Ground-state bootstrap of coupled anharmonic modes

On the whole of ℝ², with ħ = 1, H = ½(p_x² + p_y²) + V and
  V = x⁴ + 0.5y² + 0.1x²y² − y.
Bound the ground energy E₀ on both sides.

Bounds, including derived ones, are rounded outwards (lower ones down, upper ones up). Widths, growth factors and percentages come from the printed numbers, and keep two significant digits.

The ground state is invariant under x → −x. The partial derivatives of V are
  V_x = 4x³ + 0.2xy²
  V_y = 0.2x²y + y − 1
Stationarity, ⟨[H, O]⟩ = 0, gives
  O = xp_x: ⟨p_x²⟩ = 4⟨x⁴⟩ + 0.2⟨x²y²⟩
  O = yp_y: ⟨p_y²⟩ = 0.2⟨x²y²⟩ + ⟨y²⟩ − ⟨y⟩
  O = p_y: 0.2⟨x²y⟩ + ⟨y⟩ − 1 = 0
So E₀ = ⟨ε⟩, with ε = 3x⁴ + 0.3x²y² + y² − 1.5y.

Every state has ⟨O†O⟩ ≥ 0, and the ground state also has ⟨O†[H, O]⟩ ≥ 0, as O cannot lower its energy. For O = ∂_x + W, with a polynomial W, these are ⟨P⟩ ≥ 0 and ⟨N⟩ ≥ 0, where
  P = xV_x + W² − W_x, N = ½V_xx − 2WV_x + 0.5|∇W|², and likewise in the other variables.

From below:
  O = ∂_x + 1.3x: P₁ = 4x⁴ + 0.2x²y² + 1.69x² − 1.3
  O = ∂_y − 1 + y + 0.2x²: P₂ = 0.04x⁴ + 0.2x²y² + 0.4x²y − 0.4x² + 2y² − 3y
  ε − 0.5P₁ − 0.5P₂ = 0.98x⁴ + 0.1x²y² − 0.2x²y − 0.645x² + 0.65
This equals 0.5 + Σ vᵀGv, where the positive pivots of G's Gaussian elimination show that it is a sum of squares:
  v = (x², 1), G = [0.98, −0.374; −0.374, 0.15], pivots ≈ 0.98, 0.0073
  v = (xy, x), G = [0.1, −0.1; −0.1, 0.103], pivots ≈ 0.10, 0.0030
Hence E₀ ≥ 0.5.

From above:
  O = ∂_x + 2.6x: N₃ = −20.8x⁴ − 1.04x²y² + 6x² + 0.1y² + 3.38
  O = ∂_y + 1.1y: N₄ = −0.44x²y² + 0.1x² − 2.2y² + 2.2y + 1.105
  −ε − 0.2N₃ − 0.47N₄ − 0.53V_y = 1.16x⁴ + 0.1148x²y² − 0.106x²y − 1.247x² + 0.014y² − 0.064y − 0.66535
This equals −1.06 + Σ vᵀGv:
  v = (x², y, 1), G = [1.16, 0.038, −0.661; 0.038, 0.014, −0.032; −0.661, −0.032, 0.39465], pivots ≈ 1.2, 0.013, 0.0096
  v = (xy, x), G = [0.1148, −0.091; −0.091, 0.075], pivots ≈ 0.11, 0.0029
Hence E₀ ≤ 1.06.

Give weight 1 to x and y and weight 2 to each momentum. Both conditions, for all O up to a total weight, and stationarity, for products of two such O, form a semidefinite program in the moments. Its least and greatest ⟨H⟩ bound E₀, and its duals are checked exactly. The width between the bounds is relative to the zero-point energy, E₀ − min V ≈ 1.21.

constraints | free moments | lower | upper | width | seconds
⟨V⟩ with position moments only | 8 | −0.5001 | none | — | 0.05
weight 2, without ⟨O†[H, O]⟩ ≥ 0 | 7 | 0.50 | none | — | 0.05
weight 2 (8 operators) | 9 | 0.50 | 1.04 | 0.45 | 0.09
weight 3 (16 operators) | 19 | 0.7065 | 0.728 | 0.018 | 0.1
weight 4 (30 operators) | 29 | 0.70815045 | 0.708187 | 3.0×10⁻⁵ | 0.3
weight 5 (50 operators) | 47 | 0.70815108 | 0.70815111 | 2.5×10⁻⁸ | 1

Trial states give E₀ ≤ 0.70869 (Hartree product) and E₀ ≤ 0.70815109 (44 oscillator states a variable). The bootstrap's upper bound passes the first at weight 4.

With constraints left out at weight 4, each bound's distance from the opposite end of the best interval, [0.70815108, 0.70815109], grows by the factor in brackets:

restriction | lower | upper
momenta appear in no product | 0.7038 (×6800) | 0.97 (×7300)
no O above weight 2 mixes variables | 0.70775 (×630) | 0.7092 (×29)
⟨O†O⟩ only without momenta | 0.659 (×77000) | 0.725 (×470)
⟨O†[H, O]⟩ ≥ 0 only to weight 3, stationarity kept | 0.7065 (×2600) | 0.7204 (×340)
no O of weight 4 acts on y | 0.708136 (×24) | 0.7104 (×63)

The same constraints bound other means. The further columns are uncertified.

mean of | certified at weight 4 | a loose optimum at weight 2, without ⟨O†[H, O]⟩ ≥ 0 | Hartree product state
y | [0.94811, 0.94813] | 0.93 | 0.95
x² | [0.27839, 0.27843] | 0.38 | 0.28
y² | [1.38625, 1.38627] | 1.36 | 1.38
x²y² | [0.37545, 0.37550] | 0.33 | 0.38
x⁴ | [0.21047, 0.21049] | 0.15 | 0.21
p_x² | [0.91700, 0.91706] | 0.65 | 0.92

O = x − 0.03xy − 0.08x³ − 0.01xy² has zero mean, ⟨O[H, O]⟩ ≤ 0.4016 and ⟨O²⟩ ≥ 0.2254, so E₁ − E₀ ≤ 1.782 (diagonalization gives 1.026). The variance of x is at least 0.278, so the dipole sum rule makes its polarizability at least 4 × 0.278² ≥ 0.309. A Gaussian with variances 0.27 and 0.49, centred at (0, 0.95), gives E₀ ≤ 0.7207, above the best upper bound by 1.0% of the zero-point energy.